Two protons and two neutrons in the 0p3/2 shell with a delta force: bounds on the lowest T = 0 level

Two protons and two neutrons occupy one j = 3/2 orbit, a finite basis of 8 states, as in the simplest model of ⁸Be on a ⁴He core. In MeV,
H = −2 n₀ − 2.4 n₁ − 0.4 n₂ − 2.4 n₃,
where n_J counts the pairs of angular momentum J = 0, …, 3 (isospin 1 for even J, 0 for odd). The pair energies are those of an attractive contact force whose spin-triplet strength is 2 times its singlet strength, scaled and rounded. Bound E, the lowest of the four levels with isospin T = 0 and any total spin I.

After allowing for any numerical error, bounds are rounded outwards (lower ones down, upper ones up). The percentage comes from the printed numbers.

⟨H⟩ depends only on the mean n_J ≥ 0, so minimizing it under any conditions that every state obeys bounds E from below. There are 4·3/2 = 6 pairs, so E ≥ 6·(−2.4) = −14.4. Written as a sum over pairs, T² fixes Y = n₀ + n₂ at T(T + 1)/2 + 3·4·2/8 = 3. These sum rules give −13.200, at n₀ = 3 and n₁ = 3.

The square of the rank-k multipole operator (k = 1, …, 3) can't be negative. Recoupled into pairs, it is G_k = 4 + 2 Σ R_k(J) n_J ≥ 0, with R_k(J) = −4(−1)^J{3/2 3/2 J; 3/2 3/2 k} (a 6j symbol). The isovector one (k ≥ 1) is G′_k = 12 + 2 (Σ_(J even) − 3 Σ_(J odd)) R_k(J) n_J ≥ 0. The SO(5) quasi-spin Casimir gives n₀ = [(4 − v)(10 − v)/4 + t(t + 1)]/4 at seniority v and reduced isospin t. State counting allows (v, t) = (0, 0), (2, 1) and (4, 0), with n₀ = 5/2, 3/2 and 0, so n₀ ≤ 5/2.

Of these 7 inequalities the minimum violates three. Each step imposes the violated one that raises the bound most.
1. Imposing n₀ ≤ 5/2 gives E ≥ −12.4000, at n₀ = 5/2, n₁ = 3 and n₂ = 1/2. In its place, G₁ (which was −6.4) would give no gain and G′₃ (which was −4.8) would give no gain.
2. G₁ = 4 − (30 n₀ + 22 n₁ + 6 n₂ − 18 n₃)/15 is −5.6 there. Imposing G₁ ≥ 0 gains nothing, but moves the minimum to n₀ = 5/2, n₁ = 9/10, n₂ = 1/2 and n₃ = 21/10.
Now all 7 hold. The linear program's multipliers give a certificate, in which no term after the first is negative in this sector. Using Σ n_J = 6,
H = −12.4 + 1.6 (5/2 − n₀) + 2 (Y − 3) ≥ −12.4.
Leaving out one group at a time, the linear program can spare seniority, the G′_k, the even-rank G_k or the odd-rank G_k.

Trial states in this sector bound E from above. The best T = 0 vector in 8 determinants (4 ms), with n_J ≈ 2.50, 0.90, 0.50, 2.10, gives E ≤ −12.3999. (The state of seniority 0 does as well, to three decimals.) Before rounding, the best vector is within 10⁻⁶ MeV of the linear program (<1 ms), so −12.4000 ≤ E ≤ −12.3999 MeV. The sum rules alone fell short by 25% of the 3.1999 MeV of binding below −9.2000, the mean energy of all T = 0 states.

At fixed I, Σ J(J + 1) n_J is fixed too, and each spin gets its own lower bound and upper bound.
I | levels | linear program | E ≤
0 | 1 | −12.40 | −12.39
2 | 2 | −10.80 | −10.79
4 | 1 | −8.40 | −8.39
The lowest T = 0 level lies at or below −12.39. Run on all 3 possible spins, the linear program proves that it has I = 0, the least bound among the rest being −10.80 at I = 2.